Band bottom of a square array of antidots with plane group p4

A particle in the infinite continuum has H = −∇²/(4π²) + V. The cell is spanned by perpendicular vectors of length 1. With centres in fractional coordinates, V = 4 in discs of radius 0.1 centred at (1/4, 0.4), (0.4, 3/4), (0.6, 1/4) and (3/4, 0.6); V = 2 in a disc of radius 0.07 centred at (0, 0); and V = 0 elsewhere. Bound its least energy E₀.

Bounds are rounded outwards (lower ones down, upper ones up), and each term in a sum's upper bound is rounded up. Percentage widths come from the printed numbers.

The discs fill f = 4×π×0.1² ≈ 0.12566 and π×0.07² ≈ 0.01539 of the cell. So ⟨V⟩ ≈ 0.5334, its variance is σ² ≈ 1.7876, and 0 ≤ E₀ ≤ 0.534. Wave vectors are listed in the reciprocal basis, so exp(2πi G·r) is periodic for integers G = (h, j), and |G|² = h² + j². The ground state is periodic, and every wave but the constant has kinetic energy t = |G|² ≥ 1. Temple's bound is ⟨V⟩ − σ²/(1 − ⟨V⟩) ≥ −3.30, no better than min V. Capping all those t at 1 lowers H to 1 + V minus the projector on the constant. So E is a lower bound if 1 + V − E is positive, with harmonic mean at least 1. At E = 0.113 that mean is 1/(0.12566/4.887 + 0.01539/2.887 + 0.85895/0.887) ≈ 1.0006.

The Fourier coefficients are V(G) = Σ V f F S, where F = 2J₁(x)/x at x = 2π|G| × radius, and S is the mean of exp(−2πi G·r) over the centres. Let w sum |V(G)|² over a set of equivalent G, so that by Parseval the w total σ². Off the constant, H ≥ t, so by the Schur complement any E below 1 with Σ w/(t − E) ≤ ⟨V⟩ − E is a lower bound. Try E = 0.178, with F and w calculated from unrounded values:

G | count | t | x | F | S | w | w/(t − 0.178) ≤
(1, 0) | 4 | 1 | 0.63, 0.44 | 0.951, 0.976 | −0.405, 1 | 0.1068 | 0.1300
(1, 1) | 4 | 2 | 0.89, 0.62 | 0.904, 0.952 | 0, 1 | 0.00344 | 0.0019
(2, 0) | 4 | 4 | 1.26, 0.88 | 0.815, 0.906 | −0.345, 1 | 0.0517 | 0.0136
(2, 1) | 4 | 5 | 1.40, 0.98 | 0.773, 0.884 | −0.071, 1 | 5.57×10⁻⁷ | 0.0001
(1, 2) | 4 | 5 | 1.40, 0.98 | 0.773, 0.884 | 0.880, 1 | 0.5448 | 0.1130
(2, 2) | 4 | 8 | 1.78, 1.24 | 0.654, 0.819 | −0.309, 1 | 0.0233 | 0.0030
(3, 0) | 4 | 9 | 1.88, 1.32 | 0.617, 0.798 | 0.155, 1 | 0.0210 | 0.0024
(3, 1) | 4 | 10 | 1.99, 1.39 | 0.581, 0.777 | 0.769, 1 | 0.2475 | 0.0252
(1, 3) | 4 | 10 | 1.99, 1.39 | 0.581, 0.777 | −0.769, 1 | 0.1615 | 0.0165

The remaining 0.6276, or 35% of σ², has t ≥ 13 and adds at most 0.0490. The total, 0.3547, is under ⟨V⟩ − E ≥ 0.3554, so E₀ ≥ 0.178, which beats 0.113.

Now keep all waves below t = Λ, and write [g] for a function's matrix in them. Schur's bound subtracts ([V²] − [V]²)/(Λ − E) from [V]. Capping the kinetic energy at Λ replaces [V] by [1/(Λ + V − E)]⁻¹ − Λ + E, since a positive g is at least [1/g]⁻¹. Either way, E is a lower bound if t plus that matrix has no eigenvalue below E.

waves | Λ | Ritz (upper) | Schur | capped | width/(⟨V⟩ − E₀) | time
1 | 1 | 0.54 | −0.60 | 0.11 | 218% | 4 ms
9 | 4 | 0.43 | 0.10 | 0.26 | 86% | 5 ms
21 | 8 | 0.361 | 0.294 | 0.309 | 26% | 5 ms
69 | 25 | 0.3388 | 0.3306 | 0.3312 | 3.9% | 9 ms
193 | 64 | 0.3373 | 0.3349 | 0.3350 | 1.2% | 46 ms
593 | 193 | 0.33653 | 0.33612 | 0.33613 | 0.20% | 0.6 s

So 0.33613 ≤ E₀ ≤ 0.33653. From 69 waves on, the width falls about as Λ^−1.4. The Ritz state has kinetic energy 0.13, and 4.3% and 2.0% of its weight in the two sets of discs, which fill 13% and 1.5%.

Second-order perturbation theory has Σw/t ≈ 0.1068 + 0.0017 + 0.0129 + 1×10⁻⁷ + 0.1090 + 0.0029 + 0.0023 + 0.0248 + 0.0162, plus at most 0.0483. Its energy, in [0.208, 0.257], is provably too low.

At other strengths:

V scaled by | ⟨V⟩ | capped, one wave | E₀ from 193 waves
−1 | −0.533 | −3.160 | [−0.9630, −0.9535]
0.25 | 0.133 | 0.070 | [0.1165, 0.1169]
1 | 0.533 | 0.113 | [0.3350, 0.3373]
4 | 2.134 | 0.133 | [0.647, 0.660]